Is the CCSD density matrix that of any state? Boryldiazene (H₂BNNH) with its H1–N1–B–H2 dihedral at 180°, (8e, 8o)

The model geometry is Cs, with these bond lengths in Å: N1–N2 1.20; B–N2 1.35; N1–H1 1.02; B–H2, B–H3 1.20. Angles: N1–N2–B 180°, H2–B–N2 117°, H1–N1–N2 115°. Dihedral: H2–B–N1–H1 93°. From there the two halves turn rigidly about B–N1, until the dihedral H1–N1–B–H2 is 180°. H is the Coulomb Hamiltonian of 8 electrons in the 8 natural orbitals of a singlet CASSCF/cc-pVDZ solution, with 7 inner orbitals kept full. This finite model is defined by its integrals in double precision, and its lower bounds say nothing about the continuum.

Orbitals (main atomic weights):
1: σ(N1–N2, B–N2); N2 2s 56%, B 2p 22%
2: σ(N1–N2); N2 2p 50%, N1 2p 39%
3: π(B–N2); N2 2p 74%, B 2p 20%
4: π(N1–N2); N2 2p 49%, N1 2p 47%
5: π*(N1–N2); N2 2p 47%, N1 2p 44%
6: π*(B–N2); B 2p 52%, N2 2p 20%, non-valence 22%
7: σ*(N1–N2); N2 2s 32%, N1 2p 31%, N1 2s 13%
8: σ*(B–N2); B 2p 32%, N2 2p 24%, B 2s 23%

The determinant Φ with occupations |22220000⟩ lies at −135.1842 hartree. E is H's lowest singlet eigenvalue, in millihartree (mEh) from there, and −E will be called the correlation energy. Which positivity conditions do the CCSD moments break, and does that take the CCSD energy below E?

Energy bounds are rounded outwards (lower ones down, upper ones up), and the Hartree–Fock, MP2, CCSD and CCSD(T) energies towards E. The bounds' gaps, and the percentages that follow, come from the printed numbers.

⟨H⟩ is linear in the one- and two-electron density matrices (the moments), so its minimum under conditions that every state obeys is a lower bound, here certified in interval arithmetic. The minimizing moments are called the optimum. With annihilators a, occupations n = a†a and their total N, ⟨B†B⟩ ≥ 0 for any linear combination B of monomials aa (D), a†a† (Q) or a†a (G). For aaa (T1) or a†aa (T2), the three-electron terms cancel in ⟨B†B + BB†⟩ ≥ 0. The moments are spin-invariant, and obey the sum rules ⟨X(N − 8)⟩ = ⟨XS_z⟩ = 0 for X = 1 or a†a.

Full CI (1,764 singlet functions) gives a state Ψ with the leading weights |22220000⟩ 0.915, |22202000⟩ 0.039, |22020200⟩ 0.0082, |21211010⟩ 0.0067, |22111100⟩ 0.0048, |12120101⟩ 0.0027. Ψ proves E ≤ −139.951 and is numerically exact, so a lower bound's gap to that is its own slack. MP2, CCSD (iterated from the CISD amplitudes) and CCSD(T) are floating-point values for the same H, on the restricted Hartree–Fock solution that Φ relaxes to. Its HOMO–LUMO gap is 0.60 hartree. In mEh from Φ, it lies at −0.647, MP2 at −120.042, CCSD at −138.583 and CCSD(T) at −139.174.

The CCSD moments are symmetrized matrix elements between its left (Λ) and right states. They obey the sum rules and give its energy, but since the two states differ, squares need not be positive. Like the optima, they are uncertified. In this selection, n with no arrow counts both spins, and S is an orbital's spin.
rounded mean of | Ψ | CCSD | DQG+T1+T2 | DQG
n₁ | 1.984 | 1.984 | 1.984 | 1.977
n₂ | 1.979 | 1.979 | 1.978 | 1.976
n₃ | 1.963 | 1.964 | 1.963 | 1.956
n₄ | 1.899 | 1.902 | 1.899 | 1.886
n₅ | 0.103 | 0.100 | 0.103 | 0.118
n₆ | 0.035 | 0.034 | 0.035 | 0.041
n₇ | 0.023 | 0.022 | 0.023 | 0.026
n₈ | 0.015 | 0.014 | 0.015 | 0.019
a†₅↑a†₅↓a₄↓a₄↑ | −0.196 | −0.194 | −0.196 | −0.206
a†₆↑a†₆↓a₃↓a₃↑ | −0.094 | −0.093 | −0.094 | −0.099
a†₇↑a†₇↓a₂↓a₂↑ | −0.049 | −0.048 | −0.049 | −0.060
S₄·S₅ | −0.007 | −0.007 | −0.007 | −0.004
S₃·S₆ | −0.006 | −0.006 | −0.006 | −0.006

An eigenvalue is the least value of a condition's mean square over B with coefficients of norm 1. For the CCSD moments:
condition | eigenvalue | its operator B
D | −0.00017 | 0.66 a₆↓a₆↑ − 0.54 a₅↓a₅↑ + 0.27 a₆↓a₅↑ − 0.27 a₆↑a₅↓ + 0.22 a₈↓a₈↑ + …
Q | −0.00018 | 0.74 a†₄↑a†₄↓ − 0.37 a†₃↑a†₃↓ + 0.34 a†₃↑a†₄↓ − 0.34 a†₃↓a†₄↑ − 0.17 a†₂↑a†₂↓ + …
G | −0.00019 | 0.66 a†₃↑a₆↓ + 0.57 a†₄↑a₅↓ − 0.27 a†₄↑a₆↓ + 0.25 a†₃↑a₅↓ + 0.16 a†₁↑a₇↓ + …
T1 | above −10⁻⁵ | –
T2 | −0.00045 | 0.46 n₅↑a₄↑ + 0.44 n₅↓a₄↑ − 0.26 a†₄↓a₅↓a₅↑ − 0.26 n₄↓a₄↑ + 0.20 a†₇↑a₅↑a₂↑ + …

CCSD violates D, for example on orbitals 1 [σ(N1–N2, B–N2)], 2 [σ(N1–N2)], 4 [π(N1–N2)], 5 [π*(N1–N2)] and 8 [σ*(B–N2)]. Take B₁ = a₄↑a₁↑, B₂ = a₄↑a₂↑ and B₃ = a₈↑a₅↑.
rounded mean of | Ψ | CCSD
B₁†B₁ = n₁↑n₄↑ | 0.942073 | 0.943293
B₂†B₂ = n₂↑n₄↑ | 0.940681 | 0.941821
B₃†B₃ = n₅↑n₈↑ | 0.000628 | 0.000166
B₁†B₂ = n₄↑a†₁↑a₂↑ | 0.000002 | 0.000041
B₁†B₃ = a†₁↑a†₄↑a₈↑a₅↑ | −0.004326 | −0.004002
B₂†B₃ = a†₂↑a†₄↑a₈↑a₅↑ | −0.012763 | −0.012384
For B = B₁ + 2B₂ + 151B₃, the last column gives ⟨B†B⟩ = 0.943293 + 4×0.941821 + 22801×0.000166 + 4×0.000041 − 302×0.004002 − 604×0.012384 = −0.192833, against 10.008529 in Ψ.

CCSD violates Q, for example on orbitals 1 [σ(N1–N2, B–N2)], 3 [π(B–N2)], 6 [π*(B–N2)], 7 [σ*(N1–N2)] and 8 [σ*(B–N2)]. Take B₁ = a†₆↑a†₈↑, B₂ = a†₆↑a†₇↑ and B₃ = a†₁↑a†₃↑.
rounded mean of | Ψ | CCSD
B₁†B₁ = (1−n₆↑)(1−n₈↑) = 1 − n₆↑ − n₈↑ + n₆↑n₈↑ | 0.976293 | 0.976684
B₂†B₂ = (1−n₆↑)(1−n₇↑) = 1 − n₆↑ − n₇↑ + n₆↑n₇↑ | 0.971768 | 0.972322
B₃†B₃ = (1−n₁↑)(1−n₃↑) = 1 − n₁↑ − n₃↑ + n₁↑n₃↑ | 0.000622 | 0.000427
B₁†B₂ = −(1 − n₆↑)a†₇↑a₈↑ | 0.000111 | 0.000093
B₁†B₃ = a₈↑a₆↑a†₁↑a†₃↑ = a†₁↑a†₃↑a₈↑a₆↑ | 0.017702 | 0.017479
B₂†B₃ = a₇↑a₆↑a†₁↑a†₃↑ = a†₁↑a†₃↑a₇↑a₆↑ | 0.011398 | 0.011082
For B = 3B₁ + 2B₂ − 155B₃, the last column gives ⟨B†B⟩ = 9×0.976684 + 4×0.972322 + 24025×0.000427 + 12×0.000093 − 930×0.017479 − 620×0.011082 = −0.187075, against 4.088971 in Ψ.

The lower bounds L are:
conditions | L | gap over −E | seconds
DQ | −804.518 | 475% | 0.6
DQG | −157.870 | 13% | 0.9
DQG+T1 | −146.370 | 4.6% | 1.7
DQG+T1+T2 | −140.533 | 0.42% | 18
Each comes with an identity ⟨H⟩ − L = a sum of squares, which holds for any moments that obey the sum rules. Split by condition, the certificates found give, in mEh:
certificate | moments | D | Q | G | T1 | T2 | rounding | ⟨H⟩ − L
DQ | Ψ | 317.787 | 346.778 | – | – | – | 0.002 | 664.567
DQ | CCSD | 318.083 | 347.852 | – | – | – | 0.000 | 665.935
DQG | Ψ | 1.784 | 2.501 | 13.633 | – | – | 0.001 | 17.919
DQG | CCSD | 1.743 | 2.531 | 15.014 | – | – | −0.001 | 19.287
DQG+T1 | Ψ | 0.322 | 0.307 | 2.229 | 3.559 | – | 0.002 | 6.419
DQG+T1 | CCSD | 0.198 | 0.136 | 3.957 | 3.497 | – | −0.001 | 7.787
DQG+T1+T2 | Ψ | 0.003 | 0.009 | 0.206 | 0.000 | 0.363 | 0.001 | 0.582
DQG+T1+T2 | CCSD | 0.002 | 0.005 | 0.913 | 0.000 | 1.031 | −0.001 | 1.950

CCSD is at least 1.368 mEh above E (about 0.98% of −E), although no state has its moments. CCSD(T) is at least 0.777 mEh above E (about 0.56% of −E). MP2 is at least 19.909 mEh above E (about 14% of −E).